Two-mode Dicke model of 20 + 4 qubits with a direct dipole coupling

Qubits with Pauli matrices X, Y, Z form groups of N = 20 and 4, and Σₛ sums over group s. They couple to two untruncated modes through q = a + a†, q′ = b + b† and yₛ = ΣₛXᵢ/√Nₛ. In units of a's quantum,
H = a†a + 2.25b†b + 0.75Σ₁Zᵢ + Σ₂Zᵢ + 0.2qy₁ + 0.3qy₂ + 0.6q′y₂ − 0.25y₁y₂.
Enclose the ground energy E over all spin sectors, and ⟨q²⟩.

Bounds and percentage ranges are rounded outwards (lower ends down, upper ends up), and product states' energies are rounded up. Gaps and percentage errors come from the printed numbers.

With |A|² = A†A, a†a = |a − a†|²/4 + q²/4 − 1/2, so the commuting coordinates x = (q, q′, y₁, y₂) have the potential xᵀKx/4, with K = [1, 0, 0.4, 0.6; 0, 2.25, 0, 1.2; 0.4, 0, 0, −0.5; 0.6, 1.2, −0.5, 0]. The qubits' splittings are Δ = 1.5, 2. If each group were an oscillator (Holstein–Primakoff), the squared frequencies would be the eigenvalues of diag(1, 2.25, 1.5, 2)(K + diag(0, 0, 1.5, 2)), so z⁴ − 12.3125z³ + 43.763125z² − 52.43625z + 12.034575 = 0 and z ≈ 0.297, 2.04, 2.74, 7.23. The unrounded roots estimate E as (Σ√z − 6.75)/2 − 19 ≈ −19.21542. A product state with ⟨X⟩ = 0, 0, and each mode in its best Gaussian state, gives E ≤ −19.0000. Ritz's method on 18480 permutation-symmetric states about it gives E ≤ −19.1969, a gain of C ≈ 0.197.

From below, subtract |A|²/4 for one operator A on each mode and each qubit, as if the ground state were a Gaussian in x.
For a: A = (a − a†) + 0.9q − 0.05q′ + 0.21y₁ + 0.25y₂. Its commutator leaves (0.9 − 1)/2 = −0.05.
For b: A = 1.5(b − b†) − 0.07q + 1.44q′ + 0.04y₁ + 0.46y₂. Its commutator leaves (2.16 − 2.25)/2 = −0.045.
For a qubit of group 1: A = −icY + 1.23(X − y₁/√20) + (0.25q + 0.04q′ + 1.18y₁ − 0.22y₂)/√20. Its own X has the weight 1.23 + (1.18 − 1.23)/20 = 1.2275, so c = 1.5/1.2275 ≈ 1.221996 makes the commutator supply 0.75Z. In the sum over the group, Σ(X − y/√N)² = N − y² and its cross terms cancel, so the group costs 20(c² + 1.23²)/4 ≤ 15.0309.
For a qubit of group 2: A = −icY + 1.48(X − y₂/√4) + (0.34q + 0.41q′ − 0.23y₁ + 1.36y₂)/√4. Its own X has the weight 1.48 + (1.36 − 1.48)/4 = 1.45, so c = 2/1.45 ≈ 1.3793, and the cost is 4(c² + 1.48²)/4 ≤ 4.0929.
Let W's rows be the linear forms in x that end each A. What is left of K is
K + diag(0, 0, 1.23², 1.48²) − WᵀW = [0.007, −0.0036, −0.003, −0.0002; −0.0036, 0.0042, 0, 0.0013; −0.003, 0, 0.0219, 0.0015; −0.0002, 0.0013, 0.0015, 0.0183].
That is positive semidefinite, with the nonzero pivots 0.0070, 0.0023, 0.020, 0.017, so E ≥ −0.05 − 0.045 − 15.0309 − 4.0929 = −19.2188.

With more digits, and with parts of W left out:
restriction | lower bound | gap/C | time
no x in the modes' A (adiabatic) | −20.644 | 7.3 | 20 ms
W diagonal | −20.751 | 7.9 | 20 ms
no q or q′ in the qubits' A | −19.382 | 0.94 | 20 ms
no y in the modes' A | −19.360 | 0.83 | 20 ms
no restriction | −19.2025 | 0.028 | 20 ms
The oscillator estimate is too low by 6.5% to 9.5% of C.

Re-optimized squares give H + 0.05q² ≥ −19.1413 and H − 0.05q² ≥ −19.2767. Subtracting E ≤ −19.1969 and dividing shows 1.112 ≤ ⟨q²⟩ ≤ 1.596 in the ground state, where a's vacuum has 1.

With one thing changed, and C taken afresh in each row:
change | product state's ⟨X⟩ | its energy | oscillator estimate | E | gap/C
mode–qubit couplings × 0.25 | 0, 0 | −19.000000 | −19.027757 | [−19.027594, −19.027527] | 0.0024
× 0.5 | 0, 0 | −19.00000 | −19.05752 | [−19.05688, −19.05660] | 0.0049
× 0.75 | 0, 0 | −19.0000 | −19.1136 | [−19.1109, −19.1096] | 0.012
× 1.5 | 0.296, 0.771 | −19.431 | unstable | [−19.818, −19.667] | 0.64
× 2 | 0.538, 0.94 | −21.771 | unstable | [−22.084, −21.851] | 2.9
each N × 4 | 0, 0 | −76.0000 | −76.2154 | [−76.2117, −76.2094] | 0.011
each N × 20 | 0, 0 | −380.00000 | −380.21542 | [−380.21465, −380.21409] | 0.0026